HeH²⁺ in a hard spheroid

Let r₁ and r₂ be the distances from z = −1 and z = 1 on the axis. An electron is kept to r₁ + r₂ < 6, with ψ = 0 on the boundary and H = −½∇² − 1/r₁ − 2/r₂, in atomic units. Enclose E, the lowest level with L_z = 2, in the 3D continuum.

Bounds are rounded outwards (lower ones down, upper ones up), as are the least and greatest ratios before they are added. Gaps come from the printed numbers.

Removing the wall and merging the charges gives E ≥ −1/2.

With ξ, η = (r₁ ± r₂)/2 and ψ = (x + iy)² f(ξ)g(η), 2r₁r₂(H − ε)ψ/ψ = α(ξ) + β(η), where
  αf = (1 − ξ²)f″ − 6ξf′ − (2εξ² + 6ξ)f,
  βg = (η² − 1)g″ + 6ηg′ + (2εη² − 2η)g.
For positive f and g that vanish at the wall, min α + min β ≥ 0 proves E ≥ ε, and max α + max β ≤ 0 proves E ≤ ε, since (H − ε)ψ/ψ then has one sign (Barta). Put ξ = 1 + 2t in f and η = 1 − 2t in g, with derivatives in t from now on. When a quotient's numerator and denominator are expanded in t^j(1 − t)^(n − j), it is a weighted mean of the ratios of their coefficients.

At ε = 0.43:
  αf = −(t + t²)f″ − (3 + 6t)f′ − (6.86 + 15.44t + 3.44t²)f, and a finite α needs f″(1) = −(9/2)f′(1),
  f = (1 − t)(68 − 92t + 43t² − 7t³) = 68 − 160t + 135t² − 50t³ + 7t⁴,
  α = (13.52 − 58.8t + 111.58t² − 47.42t³ − 39.84t⁴ + 24.08t⁵)/(68 − 92t + 43t² − 7t³),
  with ratios 13.52/68 ≈ 0.199, 8.8/248 ≈ 0.035, 11.58/355 ≈ 0.033, 69.72/250 ≈ 0.279, 32.46/87 ≈ 0.373, 3.12/12 ≈ 0.260.
  βg = −(t − t²)g″ − (3 − 6t)g′ − (1.14 − 0.56t − 3.44t²)g,
  g = 13 − 5t − 2t² + t³,
  β = (0.18 − 1.02t + 1.2t² + 4.54t³ − 6.32t⁴ + 3.44t⁵)/(13 − 5t − 2t² + t³),
  with ratios 0.18/13 ≈ 0.014, −0.12/60 ≈ −0.002, −1.08/108 ≈ −0.010, 3.82/95 ≈ 0.040, 3.18/41 ≈ 0.078, 2.02/7 ≈ 0.289.
Since 0.03 − 0.01 > 0, E ≥ 0.43.

At ε = 0.48:
  αf = −(t + t²)f″ − (3 + 6t)f′ − (6.96 + 15.84t + 3.84t²)f,
  f = (1 − t)(110 − 141t + 54t² − 3t⁴) = 110 − 251t + 195t² − 54t³ − 3t⁴ + 3t⁵,
  α = (−12.6 − 62.04t + 214.2t² − 166.92t³ − 36.48t⁴ + 47.52t⁵ + 11.52t⁶)/(110 − 141t + 54t² − 3t⁴),
  with ratios −12.6/110 ≈ −0.1145, −137.64/519 ≈ −0.2652, −285/999 ≈ −0.2853, −182.52/1006 ≈ −0.1814, −61.44/561 ≈ −0.1095, −55.2/165 ≈ −0.3345, −4.8/20 ≈ −0.2400.
  βg = −(t − t²)g″ − (3 − 6t)g′ − (1.04 − 0.16t − 3.84t²)g,
  g = 23 − 8t − 5t² + 2t³,
  β = (0.08 + 4t − 7.76t² + 14.4t³ − 18.88t⁴ + 7.68t⁵)/(23 − 8t − 5t² + 2t³),
  with ratios 0.08/23 ≈ 0.0035, 4.4/107 ≈ 0.0411, 9.04/193 ≈ 0.0468, 15.92/169 ≈ 0.0942, 3.04/72 ≈ 0.0422, −0.48/12 ≈ −0.0400.
Since −0.109 + 0.095 < 0, E ≤ 0.48.

Polynomials fitted to flatten α and β do better, and are checked exactly. Numerical solutions guide the fits and each ε. The ranges are taken at ε ≈ E, and gaps are relative to the rise 0.955 above the free level for charge 3. Degree 2 gave no enclosure.
degree | range of α | range of β | lower | upper | relative gap | seconds
3 | 1.4 | 0.0040 | 0.21 | 0.57 | 0.38 | 0.2
4 | 0.21 | 0.0016 | 0.445 | 0.488 | 0.045 | 0.2
6 | 0.0098 | 6.3e-6 | 0.4543 | 0.4559 | 0.0017 | 0.2
8 | 3.5e-4 | 1.5e-8 | 0.455067 | 0.455120 | 5.5e-5 | 0.2
11 | 3.0e-6 | 1.1e-12 | 0.45509256 | 0.45509300 | 4.6e-7 | 0.2
15 | 4.6e-9 | 3.0e-16 | 0.45509277881 | 0.45509277949 | 7.1e-10 | 0.2
α and β approach the separation constants −0.03865 and 0.03865 (uncertified).

Scaling the wall and both foci together:
focus's z | lower | upper
0.7 | 1.92341 | 1.92342
0.9 | 0.76387 | 0.76388
1 | 0.45509 | 0.45510
1.4 | −0.10848 | −0.10847